⁴³Ar in the d3/2–f7/2 shell model with a Gaussian force, spin 7/2

⁴³Ar is modelled as two protons and nine neutrons outside an inert ³²S core, in the finite basis of the orbits 0d3/2 and 0f7/2 at ε = 0 and 2.9 MeV. They interact only through the force v exp(−r₁₂²/(0.6 b)²), for oscillator orbitals of length b, with v = −72, −48, 24 and 120 MeV in triplet-even, singlet-even, triplet-odd and singlet-odd states. Bound E, the lowest of the 197 levels with spin I = 7/2 and either parity.

Bounds are rounded outwards (lower ones down, upper ones up). Gaps come from the printed numbers.

Diagonal elements of the interaction V, in MeV:
d3/2–d3/2, J = 0…3: −0.91, −0.54, −0.16, −1.28
d3/2–f7/2, J = 2…5: −2.10, −0.85, −0.37, −1.24 (T = 0) and 0.29, −0.04, 0.08, −0.69 (T = 1)
f7/2–f7/2, J = 0…7: −1.25, −0.13, −0.25, −0.30, −0.12, −0.52, −0.06, −1.36
Between J = 0 pairs in d3/2, f7/2, V ≈ [−0.91, −1.27; −1.27, −1.25].

Average over all determinants of protons (d3/2)², neutrons (d3/2)⁴ (f7/2)⁵. Pair counts times means of the unrounded V, isospin 0 then 1, are 5·(−1.0562) + 10·(−0.2883) for d3/2–d3/2, 5·(−1.0464) + 25·(−0.1772) for d3/2–f7/2 and 10·(−0.1541) for f7/2–f7/2. With Σε = 14.5, this centroid, taken without regard to spin, is −4.87.

H is the sum over 55 pairs of V + (ε₁ + ε₂)/10, whose lowest eigenvalues, with their (J, T), are at least −2.060 (0⁺, 1), −1.813 (2⁻, 0), −1.650 (1⁺, 0) and −1.424 (3⁺, 0). So E ≥ 55·(−2.060) ≥ −113.30. By Sasaki's bound one pair state holds at most (11 − 1)/2 = 5 pairs, so filling the multiplets gives E ≥ 15·(−2.060) + 25·(−1.813) + 15·(−1.650) ≥ −100.98.

Minimizing ⟨H⟩ over two-body density matrices that obey necessary conditions gives a lower bound. Coupled to good angular momentum, the matrix has 24 entries, with ⟨I²⟩ = 63/4 (which fixes the spin only on average) and ⟨T²⟩ ≥ 63/4. D, Q and G require ⟨O†O⟩ ≥ 0 for O = aa, a†a† and a†a, and T1 and T2 require ⟨O†O + OO†⟩ ≥ 0 for a†a†a† and a†a†a, in blocks labelled by the rank, parity and isospin of O. Where a row's optimum clearly violates a block not yet imposed, one is named. The last row gives up isospin averaging, to fix exactly Z = 2 valence protons.
conditions | blocks, largest size | E ≥ | gap | violated eigenvalue | time
D | 16, 2 | −77.37 | 2847% | G(1⁺, 0): −5.8 | 10 ms
DQ | 32, 2 | −66.95 | 2424% | G(2⁻, 0): −2.9 | 20 ms
DG | 40, 2 | −13.88 | 266% | Q(4⁻, 0): −0.040 | 30 ms
DQG | 56, 2 | −13.63 | 256% | T2(5/2⁻, 1/2): −0.27 | 40 ms
+T1 | 89, 7 | −10.88 | 144% | T2(3/2⁻, 1/2): −0.083 | 70 ms
+T2 | 128, 20 | −9.96 | 107% | – | 0.2 s
+sharp Z | 142, 40 | −7.83 | 20% | – | 0.8 s
From above, diagonalization in the better parity sector (497 states, 60 ms) gives −7.33. So −7.83 ≤ E ≤ −7.33 MeV, with the lower bound from the +sharp Z row, whose own certificate isn't printed. Gaps to that upper bound are shares of 2.46 MeV, the trial state's gain below the centroid.

In the trial state, the DQG certificate's squares make up its gap of 6.30 MeV (G 68%, D 21%, Q 11%). Of its 24 G blocks, these matter most. Listed, from unrounded values, are the lowest eigenvalue at the DQ optimum, the MeV lost if the block is dropped, its squares' value in the trial state, and the main transitions in its leading square.
block | eigenvalue | loss | value | transitions
(3⁺, 0) | −2.47 | 2.1 | 0.29 | 82% f7/2→f7/2, 18% d3/2→d3/2
(2⁻, 0) | −2.88 | 1.4 | 0.16 | 92% f7/2→d3/2, 8% d3/2→f7/2
(5⁺, 0) | −1.40 | 0.98 | 0.23 | 100% f7/2→f7/2
(1⁺, 0) | −2.84 | 0.92 | 0.25 | 81% d3/2→d3/2, 19% f7/2→f7/2
(4⁻, 0) | −1.92 | 0.59 | 0.05 | 99% f7/2→d3/2
(1⁺, 1) | −1.25 | 0.14 | 1.21 | 78% d3/2→d3/2, 22% f7/2→f7/2
(2⁻, 1) | −0.65 | 0.13 | 1.01 | 73% f7/2→d3/2, 27% d3/2→f7/2
(5⁻, 0) | −1.86 | 0.10 | 0.41 | 70% f7/2→d3/2, 30% d3/2→f7/2

The orbits' occupations (uncertified), and the number of pairs in the fullest J = 0 isotriplet:
optimum | d3/2 | f7/2 | pairs
DQ | 4.00 | 7.00 | 26.45
DQG | 5.51 | 5.49 | 2.65
+T1 | 5.70 | 5.30 | 2.53
+T2 | 5.95 | 5.05 | 2.40
diagonalization | 5.89 | 5.11 | 2.32

The lowest level of each of these spins, with the same H, has these two lower bounds and upper bound:
I | DQG | +T2, proton number fixed exactly | E ≤
1/2 | −13.83 | −8.20 | −5.04
3/2 | −13.79 | −8.14 | −6.51
5/2 | −13.72 | −8.02 | −6.90
7/2 | −13.63 | −7.83 | −7.33
9/2 | −13.50 | −7.58 | −6.35
11/2 | −13.35 | −7.26 | −6.56
13/2 | −13.15 | −6.86 | −5.02
These figures can't order I = 1/2, 3/2, 5/2 or 9/2 against I = 7/2. Above the I = 7/2 level, I = 11/2 lies at 0.07 to 1.27 and I = 13/2 lies at 0.47 to 2.81 MeV.